Consistent marginals for the ferromagnetic Ising chain in a tilted field

Each site n ∈ ℤ has a spin ½, with Pauli matrices Xₙ, Yₙ, Zₙ, and

H = Σₙ [−XₙXₙ₊₁ − 2 Zₙ − Xₙ].

Bound the ground-state energy per site, e, by requiring a cluster's density matrix to look translation invariant.

Gaps and percentages come from the printed, rounded numbers, unless stated otherwise.

On sites 1, 2, 3, sharing each term equally among its copies gives

K = −(1/2) (X₁X₂ + X₂X₃) − (2/3) (Z₁ + Z₂ + Z₃) − (1/3) (X₁ + X₂ + X₃),

whose translates add up to H. The lowest of the 8 levels of K is −2.675804. So e ≥ −2.6759 (bounds are verified and rounded outwards). Averaged over translations, the true state has the same reduced density matrix (marginal) on sites 1, 2 and on 2, 3, and minimizing ⟨K⟩ under that condition raises the bound to −2.6576. To see what matters, each row below requires one more operator to have the same mean on all its copies in the cluster. Each was picked for its gain and simplicity, from up to 13 tried at that step.

operator | copies' means in the previous optimal density matrix | e ≥ | part of the full gain so far
Zₙ | 0.68, 0.57, 0.68 | −2.6644 | 63%
Xₙ | 0.753, 0.743, 0.753 | −2.6576 | 100%

The multipliers of these conditions add terms that cancel between translates. Rounded, they give the certificate

K′ = −0.5 X₁X₂ − 0.5 X₂X₃ − 0.12 Z₁ − 1.76 Z₂ − 0.12 Z₃ + 0.22 X₁ − 1.44 X₂ + 0.22 X₃.

The lowest of the 8 levels of K′ is −2.658203. So e ≥ −2.6583. The last row's −2.6576 uses the multipliers before rounding, in a separate certificate.

On sites 1…4, equal shares give −2.67353, and equal marginals on 1, 2, 3 and on 2, 3, 4 give −2.65543.

operator | copies' means in the previous optimal density matrix | e ≥ | part of the full gain so far | lost if only this row is dropped (from unrounded values)
Zₙ | 0.70, 0.58, 0.58, 0.70 | −2.66086 | 70% | 40%
Xₙ | 0.759, 0.753, 0.753, 0.759 | −2.65792 | 86% | 28%
XₙXₙ₊₁ | 0.634, 0.604, 0.634 | −2.65544 | 99.9% | 14%

Rounded, the multipliers of these conditions give

K″ = −0.26 X₁X₂ − 0.48 X₂X₃ − 0.26 X₃X₄ − 0.02 Z₁ − 0.98 Z₂ − 0.98 Z₃ − 0.02 Z₄ + 0.16 X₁ − 0.66 X₂ − 0.66 X₃ + 0.16 X₄.

The lowest of the 16 levels of K″ is −2.65551. So e ≥ −2.65551. The last row's −2.65544 uses the multipliers before rounding, and the full −2.65543 uses all the conditions, in separate certificates.

Matrix-product states of bond dimension χ give e ≤ −2.655144 (χ = 2 to 32). The best product state found has −2.640314, so the correlation energy is about 0.014830. The table's three lower bounds impose no condition, equal means for the terms of H, and equal marginals. The gap from the third to −2.655144 is given relative to the correlation energy.

cluster | states | no condition | terms of H | marginals | gap | time
1, 2 | 4 | −2.682 | −2.682 | −2.682 | 181% | 0.4 s
1, 2, 3 | 8 | −2.6759 | −2.6576 | −2.6576 | 17% | 0.01 s
1…4 | 16 | −2.67353 | −2.65544 | −2.65543 | 1.9% | 0.02 s
1…5 | 32 | −2.672 | −2.655199 | −2.655182 | 0.26% | 0.03 s
1…6 | 64 | −2.670 | −2.655165 | −2.655150 | 0.040% | 0.1 s
1…7 | 128 | −2.668 | −2.655156 | −2.655146 | 0.013% | 2 s

Hence −2.655146 ≤ e ≤ −2.655144. The lower bound comes from the marginals on sites 1…7, by a separate certificate that is not printed.

uncertified mean | optimum on 3 spins | on 7 | trial state
XₙXₙ₊₁ | 0.625 | 0.623 | 0.623
Zₙ | 0.637 | 0.633 | 0.633
Xₙ | 0.759 | 0.765 | 0.765

The optimum has entropy under 0.01 bits on sites 1, 2, 3 but 0.04 on 1, 2, a drop that no translation-invariant state can have. On 1…7 the drop is 0.031 bits.

With coefficient g on O = Xₙ, equal marginals within sites 1…6 and freshly optimized trial states with χ ≤ 16 give:

g | e ≥ | e ≤ | product state | gap | ⟨O⟩ at the optimum | in the trial state
−0.25 | −2.18088 | −2.18034 | −2.11069 | 0.78% | 0.391 | 0.394
−0.5 | −2.30745 | −2.30732 | −2.26883 | 0.34% | 0.597 | 0.597
−1 | −2.655150 | −2.655144 | −2.640314 | 0.040% | 0.765 | 0.765
−1.5 | −3.058002 | −3.058001 | −3.051097 | 0.014% | 0.838 | 0.838
−2 | −3.488040 | −3.488039 | −3.484435 | 0.028% | 0.879 | 0.879